A ground-state bootstrap for the cluster–Ising chain in a field

Each site n ∈ ℤ has a spin ½, with Pauli matrices Xₙ, Yₙ, Zₙ, and

H = Σₙ [−XₙZₙ₊₁Xₙ₊₂ − 0.75 XₙXₙ₊₁ + 1.5 Zₙ].

Without a trial state, bound ⟨XₙXₙ₊₁⟩ and the energy per site, e, in every translation-invariant ground state.

Bounds are rounded outwards (lower ones down, upper ones up). Widths and percentages come from the printed bounds.

A ground state is stationary and no local operator A can lower its energy, so ⟨[H, A]⟩ = 0 and ⟨A†[H, A]⟩ ≥ 0. Here

[H, Xₙ] = 2i(1.5Yₙ − Xₙ₋₁YₙXₙ₊₁),
[H, Yₙ] = 2i(−1.5Xₙ − 0.75Xₙ₋₁Zₙ − 0.75ZₙXₙ₊₁ − Xₙ₋₂Zₙ₋₁Zₙ + Xₙ₋₁XₙXₙ₊₁ − ZₙZₙ₊₁Xₙ₊₂),
[H, Zₙ] = 2i(0.75Xₙ₋₁Yₙ + 0.75YₙXₙ₊₁ + Xₙ₋₂Zₙ₋₁Yₙ + YₙZₙ₊₁Xₙ₊₂).

A semidefinite program over locally translation-invariant density matrices on four spins gives only ⟨XₙXₙ₊₁⟩ ≥ −1. Each line adds one equation, or the real part of one inequality, rescaled and with its strings translated to the origin. It was picked for its gain and brevity, from up to 12 violated ones tried at that step. Its value at the previous optimum and the program's new bound follow.
- A = 2X₁Z₂ − iY₁Z₂ + iZ₁Y₂: ⟨15Z₁ − 28X₁X₂ − 6Y₁Y₂ + 6X₁X₃ − 17X₁Z₂X₃ − 6Z₁X₂X₃ + 4X₁Z₂X₄ + 4X₁Z₃X₄ + 4X₁Z₂Z₃X₄ − 8Z₁X₂Z₃X₄⟩ ≤ −12 (was 34.00), and now ⟨XₙXₙ₊₁⟩ ≥ −0.460.
- A = Z₁ + X₁X₂ − iY₁X₂: ⟨27Z₁ − 14X₁X₂ + 6Y₁Y₂ + 12Z₁Z₂ − 2X₁X₃ − 21X₁Z₂X₃ + 8X₁Z₂X₄ + 4X₁Z₂Z₃X₄⟩ ≤ −18 (was −12.02), and now ⟨XₙXₙ₊₁⟩ ≥ −0.379.
- A = X₁Z₂ − 2Z₁X₂ + 2iZ₁Y₂: ⟨24Z₁ − 37X₁X₂ − 6Y₁Y₂ − 6Z₁Z₂ − 12X₁X₂Z₃ − 31X₁Z₂X₃ − 16X₁Z₂X₃Z₄ + 4X₁Z₂Z₃X₄⟩ ≤ −24 (was −17.97), and now ⟨XₙXₙ₊₁⟩ ≥ −0.345.
- A = X₁Y₂: ⟨3Z₁ + 2X₁X₂ − 6Y₁Y₂ + 3X₁Z₂X₃ + 4X₁Z₂Z₃X₄⟩ = 0 (was −0.64), and now ⟨XₙXₙ₊₁⟩ ≥ −0.336.

Starting afresh from ⟨XₙXₙ₊₁⟩ ≤ 1:
- A = X₁Z₂ + Z₁X₂ − iZ₁Y₂: ⟨21Z₁ − 8X₁X₂ + 6Y₁Y₂ + 6Z₁Z₂ − 6X₁X₂Z₃ − 23X₁Z₂X₃ − 8X₁Z₂X₃Z₄ − 4X₁Z₂Z₃X₄⟩ ≤ −12 (was −8.00), and now ⟨XₙXₙ₊₁⟩ ≤ 0.896.
- A = 2X₁ − iY₁ + Z₁X₂: ⟨21Z₁ − 8X₁X₂ − 6Y₁Y₂ − 5X₁X₃ − 13X₁Z₂X₃ + 4X₁Z₂X₄ + 4X₁Z₂Z₃X₄⟩ ≤ −15 (was −12.43), and now ⟨XₙXₙ₊₁⟩ ≤ 0.853.
- A = X₁Y₂: ⟨3Z₁ + 2X₁X₂ − 6Y₁Y₂ + 3X₁Z₂X₃ + 4X₁Z₂Z₃X₄⟩ = 0 (was 0.90), and now ⟨XₙXₙ₊₁⟩ ≤ 0.845.
- A = 3X₁ − iY₁: ⟨10Z₁ − X₁X₂ − 4X₁X₃ − 8X₁Z₂X₃⟩ ≤ −6 (was −5.59), and now ⟨XₙXₙ₊₁⟩ ≤ 0.824.

Starting afresh from e ≤ 1.820:
- A = X₁X₂ − 2iX₁Y₂ − Y₁Y₂: ⟨48Z₁ − 15X₁X₂ + 24Z₁Z₂ − 8X₁X₃ − 24X₁Z₂X₃ − 6Z₁X₂X₃ − 8Z₁X₂Z₃X₄⟩ ≤ −24 (was 77.40), and now e ≤ 0.225.
- A = X₂ − iY₂ + iZ₁Y₂: ⟨3Z₁ − 6X₁X₂ − 6Z₁Z₂ − 14X₁Z₂X₃ + 3Z₁X₂X₃ + 4Z₁X₂Z₃X₄⟩ ≤ −6 (was 10.17), and now e ≤ −0.408.
- A = X₂ − iY₂ + X₁Z₂: ⟨21Z₁ − 14X₁X₂ − 6Y₁Y₂ − 2X₁X₃ − 17X₁Z₂X₃ + 8X₁Z₃X₄ + 4X₁Z₂Z₃X₄⟩ ≤ −18 (was −8.47), and now e ≤ −0.625.

The state may be averaged over complex conjugation and over the Pauli strings that commute with H, which settles many equations. With the remaining ones that fit the window (for single strings A within it), and the inequalities of all A on k adjacent spins, the bounds are as follows. Widths are those of e, relative to the estimate |e| ≈ 1.7418 from the trial state below.

spins | k | equations | ⟨XₙXₙ₊₁⟩ | e | width / |e| | time
3 | 1 | 0 | −0.447 to 0.896 | −1.948 to −0.571 | 79% | 0.07 s
4 | 2 | 2 | −0.177 to 0.575 | −1.820 to −1.280 | 31% | 0.1 s
5 | 3 | 14 | −0.009 to 0.415 | −1.811 to −1.570 | 14% | 0.7 s
6 | 3 | 68 | −0.007 to 0.369 | −1.769 to −1.587 | 10% | 7 s

A matrix-product state of bond dimension 32 has ⟨XₙXₙ₊₁⟩ = 0.1877 and proves e ≤ −1.7418. On six spins:

conditions | ⟨XₙXₙ₊₁⟩
equations only | −0.956 to 0.956
equations, k = 1 | −0.318 to 0.813
equations, k = 2 | −0.068 to 0.485
equations, k = 3 | −0.007 to 0.369
e ≤ −1.7418 only | 0.054 to 0.329
equations, k = 3, e ≤ −1.7418 | 0.081 to 0.294

The interval from commutators, of width 0.376, is 1.4 times wider than the one from the trial energy, of width 0.275. On six spins positivity alone gives e ≥ −1.769, and commutators add nothing to these digits. Without a trial state, the best bounds are −0.007 ≤ ⟨XₙXₙ₊₁⟩ ≤ 0.369 and −1.769 ≤ e ≤ −1.587. They come from the first table's row for six spins. The programs' certificates are not printed.